Three lower bounds compared for a three-term power-law potential in three dimensions

(a) A particle in three dimensions has H = −∇² + V with V = r²/2 − 1/r + 6/r² (ħ²/2m = 1). E₀ is its lowest energy with angular momentum ℓ = 2. Bound E₀ by a solvable potential, by a factorization and by Temple's inequality.
(b) As in (a), with V = r²/2 − 10/r + 6/r².

Bounds are rounded outwards (lower ones down, upper ones up), and energy variances are rounded up. Gaps, percentages and ratios of misses come from the rounded numbers as printed.

(a) Writing ψ = r²Yf(r), with Y a spherical harmonic, makes f a radial function in 7 dimensions, with ∇²f = f″ + 6f′/r and weight r⁶.

The Kratzer potential V₀ = 6/r² − 12/r has levels eₙ = −36/(n + 4)². Since
  r(V − V₀ − 59/8) = r³/2 − 59r/8 + 11 = (1/2)r(r − 2)² + 2(r − 75/32)² + 7/512 ≥ 0
min–max gives E₀ ≥ −9/4 + 59/8 = 41/8.

For real W(r), integrating ‖f′ + Wf‖² by parts gives H = A†A + U, with A = d/dr + W and U = V + div W − W², where div W = W′ + 6W/r (it is enough to treat f that vanish near r = 0). As A†A ≥ 0, E₀ ≥ inf U, and a number lies under U if the difference can be written with no negative term. With W = ar, U = (1/2 − a²)r² + 7a − 1/r + 6/r², and inf U is largest near a = 0.600. For W = 3r/5,
  div W = 21/5 and W² = 9r²/25
  U = 7r²/50 + 21/5 − 1/r + 6/r²
  r²(U − 28/5) = 7r⁴/50 − 7r²/5 − r + 6 = (r − 5/2)²(7r²/50 + 7r/10 + 9/40) + (r − 17/8)² + 5/64 ≥ 0
so E₀ ≥ 28/5 = 5.6.

Let E₁ be the next level in this sector. The isotonic potential V₀ = 49r²/100 + 116/(25r²) has levels eₙ = (7/10)(4n + 43/5). Since
  r²(V − V₀ + 1/5) = r⁴/100 + r²/5 − r + 34/25 = (25/136)(r − 68/25)² + r⁴/100 + 11r²/680 ≥ 0
min–max gives E₁ ≥ 441/50 − 1/5 = 431/50 > 17/2. If E₁ ≥ ρ, then (H − E₀)(H − ρ) ≥ 0, so a state of mean energy η < ρ and variance σ² gives Temple's bounds η − σ²/(ρ − η) ≤ E₀ ≤ η.

For f = φ = r⁴ e^(−3r), (H + 9)f = (r²/2 + 41/r − 30/r²)φ. Averaging over the normalized φ², ⟨rⁿ⁺¹⟩/⟨rⁿ⟩ = (n + 15)/6, so ⟨1/r⁴⟩ = 54/1001, ⟨1/r³⟩ = 9/91, ⟨1/r²⟩ = 18/91, ⟨1/r⟩ = 3/7, ⟨r⟩ = 5/2, ⟨r²⟩ = 20/3 and ⟨r⁴⟩ = 170/3. Then
  (f, (H + 9)f) = ⟨r²/2 + 41/r − 30/r²⟩ = 10/3 + 123/7 − 540/91 = 4087/273
  ‖(H + 9)f‖² = ⟨r⁴/4 + 41r − 30 + 1681/r² − 2460/r³ + 900/r⁴⟩ = 85/6 + 205/2 − 30 + 30258/91 − 22140/91 + 48600/1001 = 673954/3003
so η = −9 + 4087/273 = 1630/273 and σ² = 673954/3003 − (4087/273)² < 0.306. Thus E₀ ≥ 1630/273 − 0.306/(17/2 − 1630/273) > 5.849.

So 5.849 ≤ E₀ ≤ 5.971, a gap of 4.1% of the height above the bottom of the well (3.01). Numerically (uncertified) E₀ ≈ 5.9259. On the same scale the lower bounds 5.125, 5.600 and 5.849 miss it by 27%, 11% and 2.6%, and the upper by 1.5%. Here Temple's inequality comes 0.3259/0.0769 ≈ 4.2 times closer than the factorization.

(b) The isotonic potential V₀ = 49r²/100 − 9/(4r²) has levels eₙ = (7/10)(4n + 6). Since
  r²(V − V₀ + 100/33) = r⁴/100 + 100r²/33 − 10r + 33/4 = (100/33)(r − 33/20)² + r⁴/100 ≥ 0
min–max gives E₀ ≥ 21/5 − 100/33 = 193/165.

With W = br + a, U = (1/2 − b²)r² − 2abr + 7b − a² + (6a − 10)/r + 6/r², and inf U is largest near a = 0.343 and b = 0.692. For W = 2r/3 + 5/12,
  div W = 14/3 + 5/(2r) and W² = 4r²/9 + 5r/9 + 25/144
  U = r²/18 − 5r/9 + 647/144 − 15/(2r) + 6/r²
  r²(U − 27/20) = r⁴/18 − 5r³/9 + 2263r²/720 − 15r/2 + 6 = (r − 2)²[(1/18)(r − 3)² + 7/12] + (121/240)(r − 20/11)² ≥ 0
so E₀ ≥ 27/20 = 1.35.

With the same comparison to V₀ = 49r²/100 − 9/(4r²), min–max gives E₁ ≥ 7 − 100/33 = 131/33 > 23/6.

For f = φ = r e^(−9r/4), (H + 81/16)f = (r²/2 + 8/r)φ. Averaging over the normalized φ², ⟨rⁿ⁺¹⟩/⟨rⁿ⟩ = 2(n + 9)/9, so ⟨1/r²⟩ = 81/224, ⟨1/r⟩ = 9/16, ⟨r⟩ = 2, ⟨r²⟩ = 40/9 and ⟨r⁴⟩ = 7040/243. Then
  (f, (H + 81/16)f) = ⟨r²/2 + 8/r⟩ = 20/9 + 9/2 = 121/18
  ‖(H + 81/16)f‖² = ⟨r⁴/4 + 8r + 64/r²⟩ = 1760/243 + 16 + 162/7 = 78902/1701
so η = −81/16 + 121/18 = 239/144 and σ² = 78902/1701 − (121/18)² = 8147/6804. Thus E₀ ≥ 239/144 − (8147/6804)/(23/6 − 239/144) > 1.10.

So 1.35 ≤ E₀ ≤ 1.66, a gap of 6.1% of the height above the bottom of the well (5.05). Numerically (uncertified) E₀ ≈ 1.518. On the same scale the lower bounds 1.16, 1.35 and 1.10 miss it by 7.1%, 3.3% and 8.3%, and the upper by 2.8%. Here the factorization comes 0.358/0.168 ≈ 2.1 times closer than the solvable potential.